A sum of squares for the Hubbard model on a square with a triangular roof

The operator cᵢσ removes an electron of spin σ, with nᵢσ = c†ᵢσcᵢσ and nᵢ = nᵢ↑ + nᵢ↓. Summing over both spins, over all sites and over the bonds 1–2, 1–4, 1–5, 2–3, 2–5, 3–4, H = −Σ t(c†ᵢσcⱼσ + h.c.) + Σ U nᵢ↑nᵢ↓. There are N particles. Enclose the lowest eigenvalue E₀ for
  t = 1 on 1–2, 1–4, 2–3 and 2 elsewhere; U = 2; N = 5

Bounds are rounded outwards (lower ones down, upper ones up). Unless stated otherwise, percentages come from the rounded numbers as printed.

The aim is to write the energy as a constant plus squares A†A, whose means cannot be negative. H is unchanged by complex conjugation, ↑ ↔ ↓ and the site permutation (1 2)(3 4). Average the ground state over the group that these generate, and write ≃ between operators that then have equal means. Then H ≃ −4c†₁↑c₂↑ − 8c†₁↑c₄↑ − 16c†₁↑c₅↑ − 8c†₃↑c₄↑ + 4n₁↑n₁↓ + 4n₃↑n₃↓ + 2n₅↑n₅↓. Take
  A₁ = 6c₁↑ + c₂↑ + 5c₃↑ − 6c₄↑ − 5c₅↑ − n₄↓c₄↑
    A₁†A₁ = 36n₁↑ + n₂↑ + 25n₃↑ + 36n₄↑ + 25n₅↑ + 13n₄↑n₄↓ + (6c†₁↑c₂↑ + 30c†₁↑c₃↑ − 36c†₁↑c₄↑ − 30c†₁↑c₅↑ + 5c†₂↑c₃↑ − 6c†₂↑c₄↑ − 5c†₂↑c₅↑ − 30c†₃↑c₄↑ − 25c†₃↑c₅↑ + 30c†₄↑c₅↑ − 6n₄↓c†₁↑c₄↑ − n₄↓c†₂↑c₄↑ − 5n₄↓c†₃↑c₄↑ + 5n₄↓c†₄↑c₅↑ + h.c.) ≃ 37n₁↑ + 61n₃↑ + 25n₅↑ + 12c†₁↑c₂↑ + 48c†₁↑c₃↑ − 62c†₁↑c₄↑ − 70c†₁↑c₅↑ − 60c†₃↑c₄↑ + 10c†₃↑c₅↑ + 13n₃↑n₃↓ − 2n₃↑c†₁↓c₃↓ − 10n₃↑c†₃↓c₄↓ + 10n₃↑c†₃↓c₅↓ − 12n₄↑c†₁↓c₄↓
  A₂ = 8c†₁↑ + 8c†₂↑ + c†₃↑ + 10c†₅↑ + n₄↓c†₄↑
    A₂†A₂ = 229 − 64n₁↑ − 64n₂↑ − n₃↑ + n₄↓ − 100n₅↑ − n₄↑n₄↓ − (64c†₁↑c₂↑ + 8c†₁↑c₃↑ + 80c†₁↑c₅↑ + 8c†₂↑c₃↑ + 80c†₂↑c₅↑ + 10c†₃↑c₅↑ + 8n₄↓c†₁↑c₄↑ + 8n₄↓c†₂↑c₄↑ + n₄↓c†₃↑c₄↑ + 10n₄↓c†₄↑c₅↑ + h.c.) ≃ 229 − 128n₁↑ − 100n₅↑ − 128c†₁↑c₂↑ − 16c†₁↑c₃↑ − 16c†₁↑c₄↑ − 320c†₁↑c₅↑ − 20c†₃↑c₅↑ − n₃↑n₃↓ − 16n₃↑c†₁↓c₃↓ − 2n₃↑c†₃↓c₄↓ − 20n₃↑c†₃↓c₅↓ − 16n₄↑c†₁↓c₄↓
  A₃ = 2c†₁↑ + 4c†₂↑ + 10c†₃↑ + 5c†₄↑ − 5n₃↓c†₃↑
    A₃†A₃ = 145 − 4n₁↑ − 16n₂↑ − 100n₃↑ − 75n₃↓ − 25n₄↑ + 75n₃↑n₃↓ − (8c†₁↑c₂↑ + 20c†₁↑c₃↑ + 10c†₁↑c₄↑ + 40c†₂↑c₃↑ + 20c†₂↑c₄↑ + 50c†₃↑c₄↑ − 10n₃↓c†₁↑c₃↑ − 20n₃↓c†₂↑c₃↑ − 25n₃↓c†₃↑c₄↑ + h.c.) ≃ 145 − 20n₁↑ − 200n₃↑ − 16c†₁↑c₂↑ − 80c†₁↑c₃↑ − 100c†₁↑c₄↑ − 100c†₃↑c₄↑ + 75n₃↑n₃↓ + 20n₃↑c†₁↓c₃↓ + 50n₃↑c†₃↓c₄↓ + 40n₄↑c†₁↓c₄↓
  A₄ = c†₄↑c₃↑ − 2n₄↑n₄↓
    A₄†A₄ = n₃↑ − n₃↑n₄↑ + 4n₄↑n₄↓ − (2n₄↓c†₃↑c₄↑ + h.c.) ≃ n₃↑ + 4n₃↑n₃↓ − n₃↑n₄↑ − 4n₃↑c†₃↓c₄↓
  (Σn − 5) ≃ −5 + 4n₁↑ + 4n₃↑ + 2n₅↑, whose mean is 0
Let W = 4A₁†A₁ + 2A₂†A₂ + 2A₃†A₃ + 10A₄†A₄ + 37(Σn − 5), and compare it with the energy term by term:
operator | coefficient in W | in 60H
c†₁↑c₂↑ | 4·12 + 2·(−128) + 2·(−16) = −240 | −240
c†₁↑c₄↑ | 4·(−62) + 2·(−16) + 2·(−100) = −480 | −480
c†₁↑c₅↑ | 4·(−70) + 2·(−320) = −920 | −960
c†₃↑c₄↑ | 4·(−60) + 2·(−100) = −440 | −480
n₁↑n₁↓ | 0 | 240
n₃↑n₃↓ | 4·13 + 2·(−1) + 2·75 + 10·4 = 240 | 240
n₅↑n₅↓ | 0 | 120
n₁↑ | 4·37 + 2·(−128) + 2·(−20) + 37·4 = 0 | 0
c†₁↑c₃↑ | 4·48 + 2·(−16) + 2·(−80) = 0 | 0
n₄↑c†₁↓c₄↓ | 4·(−12) + 2·(−16) + 2·40 = 0 | 0
n₃↑c†₁↓c₃↓ | 4·(−2) + 2·(−16) + 2·20 = 0 | 0
n₃↑ | 4·61 + 2·(−200) + 10 + 37·4 = 2 | 0
c†₃↑c₅↑ | 4·10 + 2·(−20) = 0 | 0
n₃↑c†₃↓c₄↓ | 4·(−10) + 2·(−2) + 2·50 + 10·(−4) = 16 | 0
n₅↑ | 4·25 + 2·(−100) + 37·2 = −26 | 0
n₃↑c†₃↓c₅↓ | 4·10 + 2·(−20) = 0 | 0
n₃↑n₄↑ | 10·(−1) = −10 | 0
1 | 2·229 + 2·145 + 37·(−5) = 563 | 0
So 60H ≃ W − 563 − 2n₃↑ + 26n₅↑ − 40c†₁↑c₅↑ − 40c†₃↑c₄↑ + 240n₁↑n₁↓ + 10n₃↑n₄↑ + 120n₅↑n₅↓ − 16n₃↑c†₃↓c₄↓. As ⟨W⟩ ≥ 0 and products of n's have means in [0, 1] and the other terms in [−½, ½], E₀ ≥ (−563 − 2 − 20 − 20 − 8)/60 = −613/60 ≥ −10.2167.

For an upper bound, take the product (unnormalized; a ket lists its sites' occupations 0, ↑, ↓ or 2, and its own creation operators stand in the order of those sites, ↑ before ↓):
  4|2↑0⟩ + 2|20↑⟩ − 4|↑20⟩ − 6|↑↑↓⟩ + 3|↑↓↑⟩ − 3|↑02⟩ + 3|↓↑↑⟩ − 2|02↑⟩ + 3|0↑2⟩ on sites 1, 2 and 5, with ⟨c†₁↑c₂↑⟩ = −3/16, ⟨c†₁↓c₂↓⟩ = 1/4, ⟨c†₁↑c₅↑⟩ = ⟨c†₂↑c₅↑⟩ = 19/56, ⟨c†₁↓c₅↓⟩ = ⟨c†₂↓c₅↓⟩ = 39/112, ⟨n₁↑n₁↓⟩ = ⟨n₂↑n₂↓⟩ = 5/28, ⟨n₅↑n₅↓⟩ = 9/56
  3|20⟩ + 4|↑↓⟩ − 4|↓↑⟩ + 3|02⟩ on sites 3 and 4, with ⟨c†₃↑c₄↑⟩ = ⟨c†₃↓c₄↓⟩ = 12/25, ⟨n₃↑n₃↓⟩ = ⟨n₄↑n₄↓⟩ = 9/50
The blocks are created one after another. Between two of them, hopping has mean 0, and densities are independent. This gives −2·(−3/16) − 2·(1/4) − 8·(19/56) − 8·(39/112) − 8·(12/25) = −1893/200 from the hopping and 4·(5/28) + 4·(9/50) + 2·(9/56) = 1229/700 from the interaction. So ⟨H⟩ ≤ −7.7092.

Hence −10.2167 ≤ E₀ ≤ −7.7092, a gap of 26% of the energy that the trial state gains by hopping (9.465). Numerically (uncertified) E₀ ≈ −8.3872, so the lower bound has 73% of the slack. Of the unrounded lower bound's slack in the ground state, in shares rounded to add up, the squares in turn hold 4%, 4%, 9%, 4%, and the leftover terms 79%.